The Hartree–Fock weight in barbituric acid, from energy moments

Barbituric acid, C₄H₄N₂O₃, has the SMILES O=C1CC(=O)NC(=O)N1, whose order numbers its heavy atoms. Its heavy atoms are held planar, with these (x, y, z) in Å and their images under x → −x and y → −y: O1 (0, −2.39, −1.10), C2 (0, −1.30, −0.57), C3 (0, 0, −1.35), N6 (0, 1.17, 0.82), C7 (0, 0, 1.57), O8 (0, 0, 2.78), H on C3 (0.87, 0, −2.01). The other hydrogens lie on the outer bisectors, with N–H = 1.01 Å. π means odd in x. Ĥ is the Coulomb Hamiltonian of 8 of its 12 valence π electrons (58 electrons in all are frozen) in 8 orbitals: π₃² π₄² π₅² π₆² of Hartree–Fock (RHF) in cc-pVDZ, and the 4 virtual π combinations closest to the STO-3G space. Its rounded integrals define a finite-basis problem, not the continuum one. Energies are in mEh, with totals counted from E(RHF) = −487.399 Eh. The Fock levels are π₃ −604, π₄ −531 (19% each on O1 and O5), π₅ −454 (32% each on N6 and N9), π₆ −447 (38% on O8), π₇ 175 (24% on C7), π₈ 229 (31% each on C2 and C4), π₉ 308 (38% on C7) and π₁₀ 610. Percentages are uncertified weights of orbitals on atoms and, below, of vectors in excitations i → a of the RHF determinant (only the largest are listed).

ψ is the lowest of 900 ¹A₁ states (in C₂v), with energy E₀. Bound w = |⟨Φ|ψ⟩|², for the RHF determinant Φ, from its Lanczos coefficients a_k (diagonal) and b_k, which encode its energy moments, and a sharp floor under the second level. Bounds are rounded outwards. Widths are taken from the printed bounds; other table entries, intermediate steps and diagnostics use unrounded values.

As exceptions, (V/D)², the share of the variance and the share of the slack come from the printed numbers.

The second ¹A₁ level (77% π₆ → π₇), rounded down, is β = 362. A verified Cholesky factorization of Ĥ − β plus a rank-one term proves that only ψ lies below it (this step needs the whole matrix, and is not timed below). So w is Φ's whole weight below 362. These are the heaviest excitations in ψ, each with the norm V and mean energy D of its part of ĤΦ, and the first-order weight (V/D)² (all uncertified):
excitation | coupling V | energy D | (V/D)² | weight in ψ
π₃ π₄ → π₇ π₈ | 69 | 1268 | 0.0030 | 0.0046
π₄ π₅ → π₇ π₈ | 50 | 1093 | 0.0021 | 0.0039
π₄ π₆ → π₇ π₉ | 55 | 1216 | 0.0020 | 0.0035
π₆² → π₇² | 45 | 886 | 0.0026 | 0.0030
π₅ π₆ → π₈ π₉ | 48 | 1111 | 0.0019 | 0.0025

Their V² make up 32% of the variance, b₁² = 213.78². With a₁ = 0, Cantelli's inequality gives w ≥ 362²/(362² + 213.78²) ≈ 0.741. Next, a₂ = 1046.24, so the Ritz values are 523.12 ∓ √(523.12² + 213.78²) = −42.00 and 1088.24. As E₀ is below the first, averaging (Ĥ − 1088.24)² in Φ gives w ≤ (213.78² + 1088.24²)/1130.24² ≈ 0.963 (Gauss). For the other side, the pivots of the Lanczos matrix minus β start from d₁ = −362, with d₂ = 1046.24 − 362 + 213.78²/362 = 810.5. Closing the chain with a* = β + b₂²/d₂ = 362 + 383.16²/810.5 = 543.1 makes β an eigenvalue, with the levels −53.5, 362 and 1280.9 (Gauss–Radau) and the lowest eigenvector (1, −0.2504, 0.1608). No spectrum with these moments has less weight below β (Chebyshev–Markov–Stieltjes), so w ≥ 1/(1 + 0.2504² + 0.1608²) ≈ 0.918.

Repeating this for 8 steps (3 ms to find a_k and b_k), the lowest levels also enclose E₀ (Lehmann, Ritz). The last column uses the uncertified w = 0.94999:
k | a_k | b_k | d_k | a* | E₀ ≥ | E₀ ≤ | w ≥ | w ≤ | width/(1 − w)
1 | 0 | 214 | −362 | 236 | −126.3 | 0 | 0.741 | 1 | 5.2
2 | 1046 | 383 | 810 | 543 | −53.6 | −41.9 | 0.918 | 0.963 | 0.90
3 | 1692 | 719 | 1149 | 812 | −47.4 | −45.3 | 0.944 | 0.955 | 0.22
4 | 1796 | 1000 | 984 | 1378 | −46.70 | −46.08 | 0.9483 | 0.9523 | 0.080
5 | 2371 | 1037 | 993 | 1444 | −46.54 | −46.35 | 0.9493 | 0.9509 | 0.032
6 | 2594 | 1184 | 1150 | 1582 | −46.493 | −46.433 | 0.94973 | 0.95027 | 0.011
7 | 3061 | 1160 | 1478 | 1273 | −46.473 | −46.456 | 0.94990 | 0.95008 | 0.0036
8 | 2736 | 1259 | 1463 | 1445 | −46.4672 | −46.4619 | 0.949964 | 0.950025 | 0.0012

At k = 3, 54% of the slack is in the lower bound, whose spectrum puts 0.020 at 362. The true second level has 0.0016, and the heaviest excited levels have 0.0038 at 428 (58% π₄ → π₇), 0.0069 at 929 (12% π₄² → π₇²) and 0.0061 at 962 (29% π₃ π₄ → π₇ π₈), uncertified. Lowering β to 158 or 35 would leave w ≥ 0.923 or 0.813. Knowing E₀ = −46.46 would give Eckart's w ≥ 362/408.46 ≈ 0.886, and Gordon's w ≤ 1/(1 + (46.46/213.78)²) ≈ 0.955, and then [0.9450, 0.9515] at k = 2, [0.9492, 0.9504] at k = 3 and [0.94975, 0.95009] at k = 4.